Delsarte–Yudin bounds for 22 particles on the sphere S³ with the soft-core repulsion 1/(1 + r⁶)

N = 22 classical particles lie on the unit sphere in ℝ⁴, and r is the chord between two. The energy E sums 1/(1 + r⁶) over all 231 pairs, and E₀ is its minimum. Particles may coincide.

Bounds are rounded outwards (lower ones down, upper ones up). Gaps and the slack on the trial come from the printed bounds.

Write 1/(1 + r⁶) as f(t), with t = x·y = 1 − r²/2. The zonal polynomials of S³ are P₁ = t, P₂ = (4t² − 1)/3, P₃ = 2t³ − t, P₄ = (16t⁴ − 12t² + 1)/5, P₅ = (16t⁵ − 16t³ + 3t)/3, … By the addition theorem, each structure factor S_k = 1 + (1/11) Σ_pairs P_k(t) is a sum of squares. For h = Σ c_k P_k,
E = 242 c₀ − 11 h(1) + Σ_pairs (f − h) + 11 Σ_(k≥1) c_k S_k,
so E₀ ≥ 242 c₀ − 11 h(1) if h ≤ f and c₁, c₂, … ≥ 0. Numerically f = 0.256 + 0.516 P₁ + 0.401 P₂ + 0.0945 P₃ − 0.118 P₄ − 0.147 P₅ − 0.0701 P₆ + … The negative P₄ term rules out h = f.

Linear programs find h, and interval arithmetic proves h ≤ f. The dual optimum (uncertified) gives a particle w partners at each contact point t, and its first negative S_k shows the least degree worth trying next.
degree | t (w) with w ≥ 0.01 | f(t) | lower bound | next S_k ≤ −0.002 (k ≤ 20) | seconds
1 | −0.048 (21) | 0.098 | 22.6 | S₂ = −5.9 | 0.06
2 | −1 (4), 0.175 (17) | 0.015, 0.182 | 34.76 | S₃ = −5.8 | 0.06
3 | −0.852 (4), 0.061 (15.5), 1 (1.5) | 0.019, 0.131, 1 | 39.694 | S₆ = −0.23 | 0.05
6 | −1 (0.08), −0.866 (3.8), 0.052 (15.6), 1 (1.5) | 0.015, 0.019, 0.128, 1 | 39.700 | – | 0.06

The best of 300 descents puts the particles on 8 sites, to within r = 0.02: 6 sites holding 3 and 2 sites holding 2. Pairs of sites lie at t = −0.998 (×2), −0.995 (×2), −0.066 (×1), −0.035 (×8), −0.0004 (×2), 0.003 (×4), 0.038 (×8), 0.067 (×1). Its S_k start 0.014, 0.057, 0.23, 8.7, 0.13, 3.1. Its verified energy gives 39.700 ≤ E₀ ≤ 40.395. Random positions average 59.05, so the correlation energy (the amount that the upper bound saves) is 18.66. Relative to the correlation energy, the gap is 95% at degree 1, 30% at 2, 3.8% at 3 and 3.7% at 6.

A short certificate is exactly
h = 0.20947 + 0.4038 P₁ + 0.2969 P₂ + 0.0898 P₃,
with h ≤ f proved on 16 subintervals. It has h(1) = 0.99997 against f(1) = 1, so E₀ ≥ 39.692. Its slack on the trial is 0.703. From unrounded values, the S_k supply 68.4% of that, including S₁ (9.0%), S₂ (26.6%) and S₃ (32.8%). The table shares out the rest, assigning the trial's pairs to the nearest local minimum of f − h.
t | P₁, P₂, P₃ | f | h | pairs | share of slack
−0.853 | −0.853, 0.637, −0.388 | 0.01927 | 0.01923 | 30 | 10.5%
0.061 | 0.061, −0.328, −0.061 | 0.13117 | 0.13117 | 181 | 21.0%
1 | 1, 1, 1 | 1.00000 | 0.99997 | 20 | 0.1%

The same h gives E₀ ≥ 0.104735N² − 0.499985N for every N.
N | lower | trial's sites × occupancy | upper
20 | 31.894 | 4×3 + 4×2 | 32.707
21 | 35.688 | 3×3 + 6×2 | 36.615
22 | 39.692 | 6×3 + 2×2 | 40.395
23 | 43.905 | 7×3 + 1×2 | 44.416
24 | 48.327 | 8×3 | 48.554

Must particles come close? If all pairs have r ≥ r₀, h ≤ f is only needed there, and degree 20 gives E ≥ 39.844 for r₀ = 0.1, E ≥ 40.285 for r₀ = 0.2 and E ≥ 41.042 for r₀ = 0.3. The last exceeds the upper bound, so every ground state has a pair with r < 0.3.